The spin of six strongly repelling electrons on a seven-site cluster with 12 bonds

The seven sites have one orbital each, and the 12 bonds are 1–2–…–7, 1–6, 2–4, 2–6, 2–7, 4–6 and 4–7. The Hamiltonian is H = −t Σ hᵢⱼ + U Σ nᵢ↑nᵢ↓, where hᵢⱼ = Σσ (c†ᵢσ cⱼσ + h.c.) hops along a bond. Here t = −1, so energies are in units of |t|.

This finite Hubbard model holds six electrons, and E(S) is its lowest energy with total spin S. Which spin does the ground state have at large U, and from which U on can that be proved?

Each U that suffices for the proof is rounded up, and any U up to which a trial state wins is rounded down. Ratios come from the printed numbers.

The one-electron levels are −1.82843, −1.61803 (twice), 0, 0.61803 (twice) and 3.82843. The fully polarized state fills the lowest six, for an energy of −3.8284 at any U. There is one hole, and the product of the matrix elements −t is positive around every loop, so Nagaoka's theorem puts that state among the lowest at U = ∞. Let T be the hopping, P project on states with no doubly occupied site, and Q = 1 − P. At U = ∞ only PTP is left.

S | multiplets in P | in Q | lowest of T | lowest of PTP
0 | 35 | 455 | −10.1290 | −3.4102
1 | 63 | 525 | −8.5110 | −3.5847
2 | 35 | 105 | −6.2749 | −3.7256
3 | 7 | 0 | −3.8284 | −3.8284

The septet wins at U = ∞, and since that state feels no repulsion, its energy E* ≈ −3.8284 is an upper bound at every U. For another spin, let γ be the height of PTP above E*, and κ the depth of T below E*, so that Q(H − E*)Q ≥ U − κ. With B = QTP, the Schur complement shows that this spin lies above E* once U > κ + ‖B(PTP − E*)⁻¹B†‖, and more crudely once U > κ + ‖B‖²/γ. For S = 2 the crude value is about 2.4465 + 17.05/0.1028. Keeping all of QHQ gives the exact U at which the spin passes E*. Each value is rounded up and verified (0.5 s in all), and covers every larger U.

S | κ | γ | ‖B‖² | U that suffices: crude | with the resolvent | with all of QHQ
0 | 6.3006 | 0.4182 | 23.21 | 61.9 | 36.5 | 29
1 | 4.6826 | 0.2437 | 22.83 | 98.4 | 37.3 | 31.3
2 | 2.4465 | 0.1028 | 17.05 | 169 | 38.5 | 34.6

So the ground state is a septet for every U ≥ 34.6. The crude test asks for 4.9 times that, and the resolvent for 1.11 times. A trial state with S = 2 beats E* at U = 34.5 and below. Uncertified values of E(S) − E*, for the spins that depend on U, are:

U | S = 0 | S = 1 | S = 2
1 | −4.991 | −3.618 | −1.774
2 | −3.909 | −2.768 | −1.375
5 | −1.925 | −1.406 | −0.722
10 | −0.794 | −0.604 | −0.306
20 | −0.188 | −0.138 | −0.074
50 | 0.177 | 0.092 | 0.032
100 | 0.298 | 0.168 | 0.067

Other electron numbers N < 7 go the same way.

N | E* | other S | κ | γ | ‖B‖² | U with the resolvent | with all of QHQ
2 | −3.4465 (S = 1) | 0 | 0.2104 | 0.1551 | 16.44 | 6.89 | 3.23
3 | −5.0645 (S = 3/2) | 1/2 | 0.2104 | 0.3960 | 17.66 | 4.78 | 1.16
4 | −5.1043 (S = 1) | 0 | 1.7886 | 0.4747 | 22.18 | 12.3 | 8.11
4 | the same | 2 | −0.0398 | 0.0398 | 0.00 | 0 | 0
5 | −4.6605 (S = 1/2) | 3/2 | 2.2324 | 0.0589 | 18.85 | 70 | 65.8
5 | the same | 5/2 | −0.2140 | 0.2140 | 0.00 | 0 | 0